Which solvable potential comes closest to a soft-core van der Waals well?

In the continuum in three dimensions, H = −∇² + V(r) (ħ = 1, mass ½), with V(r) = −50/(1 + r⁶). With n radial nodes, bound the levels (n = 0, ℓ = 1), (n = 1, ℓ = 0) and (n = 0, ℓ = 2) by pointwise comparison with solvable potentials. Errors, in brackets, are relative to the binding energy.

Bounds are rounded outwards (lower ones down, upper ones up). Errors and the gap come from the printed numbers.

Let U be V plus the centrifugal term. If U − W ≥ c everywhere, min–max puts each level above c plus W's level, and U − W ≤ c puts it below. Each c is proved in interval arithmetic, for rounded parameters. Only some of the forms tried are listed. On each side the last is the best, leaving aside any that barely improves on a simpler one. Errors are measured from the middle of the node count's interval.

For n = 0, ℓ = 1, U = −50/(1 + r⁶) + 2/r², and a validated node count gives −29.89 < E < −29.88.
- The Coulomb form, W = s(s − 1)/r² − b/r, has the level −b²/(2n + 2s)². With s = 2 and b = 12.4: W = 2/r² − 12.4/r and U − W ≥ −27.42, tightest at r ≈ 0.65. Adding −(12.4/4)² ≈ −9.61 gives E ≥ −37.1 (24%).
- The Morse form, W = α²b²(e^(−2α(r − s)) − 2e^(−α(r − s))), has the level −α²(b − n − ½)² if b > n + ½, on the whole line, which only lowers it. With α = 1.9, s = 0.547 and b = 3.46: W = 43.217476[e^(−3.8(r − 0.547)) − 2e^(−1.9(r − 0.547))] and U − W ≥ −0.21, tightest at r ≈ 0.28, 0.71 and ∞. Adding −(1.9·2.96)² ≈ −31.63 gives E ≥ −31.9 (6.7%).
- From below, the search found no gain from moving s away from 2 in the Coulomb form.
- Kratzer, with s = 6.68 and b = 132: W = 37.9424/r² − 132/r and U − W ≤ 72.62, tightest at r ≈ 0.57 and 1.2. Adding −(132/13.36)² ≈ −97.619 gives E ≤ −24.9 (17%).
- The pseudoharmonic form, W = s(s − 1)/r² + b²r², has the level b(4n + 2s + 1). With s = 2.53 and b = 6.31: W = 3.8709/r² + 39.8161r² and U − W ≤ −66.66, tightest at r ≈ 0.50 and 1.0. Adding 6.31·6.06 ≈ 38.24 gives E ≤ −28.4 (5.0%).
The gap is 12%. This is how far the two best curves lie from U:
r | 0.28 | 0.45 | 0.64 | 0.86 | 1.1
probability inside r | 2% | 16% | 49% | 85% | 98%
Morse, below | 0.09 | 1.95 | 0.39 | 1.85 | 8.76
pseudoharmonic, above | 10.30 | 0.23 | 1.00 | 0.92 | 1.10

For n = 1, ℓ = 0, U = −50/(1 + r⁶), and a validated node count gives −17.34 < E < −17.33.
- The Pöschl–Teller form, W = α²s(s − 1)/sinh²(αr) − α²b(b + 1) sech²(αr), has the level −α²(b − s − 2n)² if b > s + 2n. With α = 0.92, s = 1 and b = 8.35: W = −66.080564 sech²(0.92r) and U − W ≥ −0.05, tightest at r ≈ 0.73 and ∞. Adding −(0.92·5.35)² ≈ −24.23 gives E ≥ −24.3 (40%).
- Oscillator, with s = 1 and b = 5.14: W = 26.4196r² and U − W ≤ −49.95, tightest at r ≈ 0 and 1.1. Adding 5.14·7 ≈ 35.98 gives E ≤ −13.9 (20%).
- Pseudoharmonic, with s = 1.08 and b = 5.38: W = 0.0864/r² + 28.9444r² and U − W ≤ −53.13, tightest at r ≈ 0.24 and 1.1. Adding 5.38·7.16 ≈ 38.52 gives E ≤ −14.6 (16%).

For n = 0, ℓ = 2, U = −50/(1 + r⁶) + 6/r², and a validated node count gives −19.28 < E < −19.27.
- Coulomb, with s = 3 and b = 24.5: W = 6/r² − 24.5/r and U − W ≥ −9.87, tightest at r ≈ 0.73. Adding −(24.5/6)² ≈ −16.67 gives E ≥ −26.6 (38%).
- Pöschl–Teller, with α = 0.98, s = 3 and b = 7.86: W = 5.7624/sinh²(0.98r) − 66.88187184 sech²(0.98r) and U − W ≥ −0.06, tightest at r ≈ 0.75 and ∞. Adding −(0.98·4.86)² ≈ −22.68 gives E ≥ −22.8 (18%).
- Morse, with α = 2.3, s = 0.647 and b = 2.5: W = 33.0625[e^(−4.6(r − 0.647)) − 2e^(−2.3(r − 0.647))] and U − W ≥ −0.21, tightest at r ≈ 0.77 and ∞. Adding −(2.3·2)² ≈ −21.16 gives E ≥ −21.4 (11%).
- Kratzer, with s = 7.84 and b = 162: W = 53.6256/r² − 162/r and U − W ≤ 90.1, tightest at r ≈ 0.63 and 1.1. Adding −(162/15.68)² ≈ −106.74 gives E ≤ −16.6 (14%).
- Pseudoharmonic, with s = 3.5 and b = 6.57: W = 8.75/r² + 43.1649r² and U − W ≤ −70.8, tightest at r ≈ 0.55 and 0.96. Adding 6.57·8 ≈ 52.56 gives E ≤ −18.2 (5.6%).

By these comparisons, the step from (n = 0, ℓ = 2) up to (n = 1, ℓ = 0) is between −7 and 7, which leaves their order open.